Five pairs in 10 levels of a triaxial oscillator, with repulsive pairing

A grain has 10 twofold levels at ε₁, …, ε₁₀ = 0, 1.5, 2, 3, 4, 4.5, 6.5, 7, 7.5, 9. With b_i† creating a pair in level i and n_i = b_i†b_i = 0 or 1, H = Σ 2ε_i n_i − Σ G_ij b_i†b_j, where G_ij = −0.5 for all i and j. Bound the lowest energy E of 10 electrons that are all paired (252 states).

Bounds are rounded outwards (lower ones down, upper ones up). Gaps come from the printed numbers.

The best single filling of five levels gives E ≤ 21 + 2.5 = 23.5. Second-order perturbation theory lowers that by 0.5²/1 + 0.5²/3 + 0.5²/5 + 0.5²/5 + … (25 terms) ≈ 0.967, to 22.533, which the bounds below show to be under E. ⟨H⟩ is linear in the positive matrix P_ij = ⟨b_i†b_j⟩ of trace 5, and a single pair's energies are ≥ 0.29, 3.24, 4.39, 6.38, …, so E ≥ 5·0.29 = 1.45. Yang's cap of 5·6/10 = 3 on P's eigenvalues gives E ≥ 3·0.29 + 2·3.24 ≥ 7.35.

Projected BCS gives E ≤ 22.9688 and diagonalization gives E ≤ 22.9279, a gain of 0.5721 on the single filling, and gaps are shares of that. Minimizing ⟨H⟩ under more and more conditions that every state obeys (⪰ 0 marks a Gram matrix) gives lower bounds:
(1) P ⪰ 0, ⟨n_i⟩ ≤ 1 and Σ⟨n_i⟩ = 5 (55 moments, 20 ms): E ≥ 20.9999, gap 337%. This optimum has |P(1,5)| = 0.38, above √((1 − ⟨n₁⟩)(1 − ⟨n₅⟩)) = √((1 − 1.00)(1 − 1.00)), which (2) forbids.
(2) Holes, ⟨b_i b_j†⟩ ⪰ 0 (55 moments, 20 ms): E ≥ 22.9230, gap 0.86%.
(3) Positive density matrices for all 45 sets of two levels (100 moments, 90 ms): E ≥ 22.9230, no gain to these digits.
(4) ⟨n_i n_j⟩ ⪰ 0 and Σ_j ⟨n_i n_j⟩ = 5⟨n_i⟩ (100 moments, 90 ms): E ≥ 22.9230, no gain to these digits. This optimum violates (5), with the eigenvalue −0.0076 at k = 5.
(5) The 20 matrices ⟨m b_i†b_j + (1 − m) b_j b_i†⟩ ⪰ 0, with m = n_k or 1 − n_k and i, j ≠ k (100 moments, 0.1 s): E ≥ 22.9243, gap 0.63%.
(6) Both halves of (5) separately, with Σ_(k≠i,j) ⟨n_k b_i†b_j⟩ = 4 P_ij for i ≠ j (460 moments, 0.3 s): E ≥ 22.9257, gap 0.38%.
At (5), dropping (2) gives 22.8884, (3) gives 22.9230 and (4) gives 22.9243.

Some of the moments at some of these optima (uncertified), beside the trial states':
optimum | (1) | (2) | (4) | (6) | projected BCS | diagonalization
⟨n₁⟩ | 1.00 | 1.00 | 1.00 | 1.00 | 1.00 | 1.00
⟨n₂⟩ | 1.00 | 0.99 | 0.99 | 0.99 | 0.99 | 0.99
⟨n₃⟩ | 1.00 | 0.99 | 0.99 | 0.99 | 0.99 | 0.99
⟨n₄⟩ | 1.00 | 0.99 | 0.99 | 0.99 | 0.99 | 0.99
⟨n₅⟩ | 1.00 | 0.93 | 0.93 | 0.93 | 0.97 | 0.93
⟨n₆⟩ | 0.00 | 0.08 | 0.08 | 0.08 | 0.03 | 0.08
⟨n₇⟩ | 0.00 | 0.01 | 0.01 | 0.01 | 0.01 | 0.01
⟨n₈⟩ | 0.00 | 0.01 | 0.01 | 0.01 | 0.01 | 0.01
⟨n₉⟩ | 0.00 | 0.01 | 0.01 | 0.01 | 0.01 | 0.01
⟨n₁₀⟩ | 0.00 | 0.004 | 0.004 | 0.004 | 0.004 | 0.004
P(5,1) | −0.38 | 0.01 | 0.01 | 0.01 | 0.01 | 0.01
P(5,4) | −0.22 | 0.03 | 0.03 | 0.03 | 0.02 | 0.03
P(5,6) | −0.0001 | −0.25 | −0.25 | −0.25 | −0.12 | −0.25
P(5,7) | 0.00 | −0.05 | −0.05 | −0.05 | −0.06 | −0.05
P(5,10) | 0.00 | −0.03 | −0.03 | −0.03 | −0.04 | −0.03
P's top eigenvalue | 1.39 | 1.10 | 1.10 | 1.09 | 1.08 | 1.09

So E is 22.9257 to 22.9279, with the lower bound from step (6), whose own certificate isn't printed. Other sectors are bounded by separate runs of step (6) and of the trial states. With levels 5 and 6 blocked by single electrons (energy 4 + 4.5) and four pairs in the rest, the total is 23.2147 to 23.2155. Breaking that pair changes the energy by 0.2868 to 0.2898, against 0.5 without interaction. With levels 4 and 6 blocked by single electrons (energy 3 + 4.5) and four pairs in the rest, the total is 24.1937 to 24.1947. Breaking that pair changes the energy by 1.2658 to 1.2690, against 1.5 without interaction.